Degenerate orbitals and ferromagnetism on a graph of seven sites and 14 bonds

N electrons have the one-particle Hamiltonian T for each spin, and a repulsion U > 0 on every site. Find the lowest eigenvalue E₀ and all ground states for
  (a) T = (c₁†c₂ + c₁†c₃ + c₁†c₄ + c₂†c₃ + c₂†c₅ + c₂†c₆ + c₃†c₄ + c₃†c₅ + c₃†c₆ + c₄†c₅ + c₄†c₇ + c₅†c₆ + c₅†c₇ + c₆†c₇ + h.c.); N = 2
  (b) T = (c₁†c₂ + 2c₁†c₃ + 2c₁†c₄ + c₂†c₃ − c₂†c₅ − c₂†c₆ + c₃†c₄ − c₃†c₅ − c₃†c₆ − c₄†c₅ + c₄†c₇ + c₅†c₆ − c₅†c₇ + 2c₆†c₇ + h.c.) + 3c₁†c₁ + 3c₇†c₇; N = 2
  (c) T = (2c₁†c₂ + 2c₁†c₃ + 2c₁†c₄ + c₂†c₃ + c₂†c₅ + c₂†c₆ + c₃†c₄ + c₃†c₅ + c₃†c₆ + 2c₄†c₅ + 4c₄†c₇ + c₅†c₆ + 2c₅†c₇ + c₆†c₇ + h.c.) − 3c₃†c₃ − 3c₅†c₅ − 3c₆†c₆; N = 2
  (d) T = (c₁†c₂ + 2c₁†c₃ + 4c₁†c₄ + 2c₂†c₃ + 4c₂†c₅ + 4c₂†c₆ + 2c₃†c₄ + 2c₃†c₅ + 2c₃†c₆ + c₄†c₅ + 2c₄†c₇ + 4c₅†c₆ + 2c₅†c₇ + 2c₆†c₇ + h.c.) − 3c₃†c₃ + 3c₆†c₆; N = 2

(a) With b = c₁ + c₂, c₁ + c₃ + c₄, c₂ + c₃ + c₅ + c₆, c₄ + c₅ + c₇, c₆ + c₇, Σ b†b has T's hoppings and the diagonal (2, 2, 2, 2, 2, 2, 2). So T = Σ b†b − 2Σ c†c, and as the squares and the repulsion are nonnegative, E₀ ≥ −2N = −4. Equality requires that no site is doubly occupied, and that all electrons are in orbitals that every b annihilates. These are spanned by
  φ₁ = (1, −1, 0, −1, 1, 0, 0)
  φ₂ = (0, 0, 1, −1, 0, −1, 1)
Filling each with spin up reaches the bound. Sites 5 and 7 belong to one orbital each, so in a ground state each orbital has just one electron. Where two orbitals overlap, avoiding double occupancy then makes their spins symmetric (Mielke and Tasaki). Overlaps link φ₁ and φ₂ at site 4, so the ground states are one multiplet of spin 1, at E₀ = −4.

(b) With b = c₁ + c₂, 2c₁ + c₃ + c₄, c₂ + c₃ − c₅ − c₆, c₄ − c₅ + c₇, c₆ + 2c₇, Σ b†b has T's hoppings and the diagonal (5, 2, 2, 2, 2, 2, 5). So T = Σ b†b − 2Σ c†c, and E₀ ≥ −2N = −4. The null orbitals are
  φ₁ = (−2, 2, 1, 3, 3, 0, 0)
  φ₂ = (1, −1, −1, −1, 0, −2, 1)
Sites 5 and 7 belong to one orbital each. Some of the overlaps link φ₁ and φ₂ at site 1, so the ground states are one multiplet of spin 1, at E₀ = −4.

(c) With b = c₁ + 2c₂, 2c₁ + c₃ + c₄, c₂ + c₃ + c₅ + c₆, 2c₄ + c₅ + 2c₇, c₆ + c₇, Σ b†b has T's hoppings and the diagonal (5, 5, 2, 5, 2, 2, 5). So T = Σ b†b − 5Σ c†c, and E₀ ≥ −5N = −10. The null orbitals are
  φ₁ = (6, −3, −7, −5, 10, 0, 0)
  φ₂ = (0, 0, 1, −1, 0, −1, 1)
Sites 5 and 7 belong to one orbital each. Some of the overlaps link φ₁ and φ₂ at site 3, so the ground states are one multiplet of spin 1, at E₀ = −10.

(d) With b = c₁ + c₂, 2c₁ + c₃ + 2c₄, 2c₂ + c₃ + 2c₅ + 2c₆, c₄ + c₅ + 2c₇, 2c₆ + c₇, Σ b†b has T's hoppings and the diagonal (5, 5, 2, 5, 5, 8, 5). So T = Σ b†b − 5Σ c†c, and E₀ ≥ −5N = −10. The null orbitals are
  φ₁ = (1, −1, 0, −1, 1, 0, 0)
  φ₂ = (3, −3, 10, −8, 0, −2, 4)
Sites 5 and 7 belong to one orbital each. Some of the overlaps link φ₁ and φ₂ at site 1, so the ground states are one multiplet of spin 1, at E₀ = −10.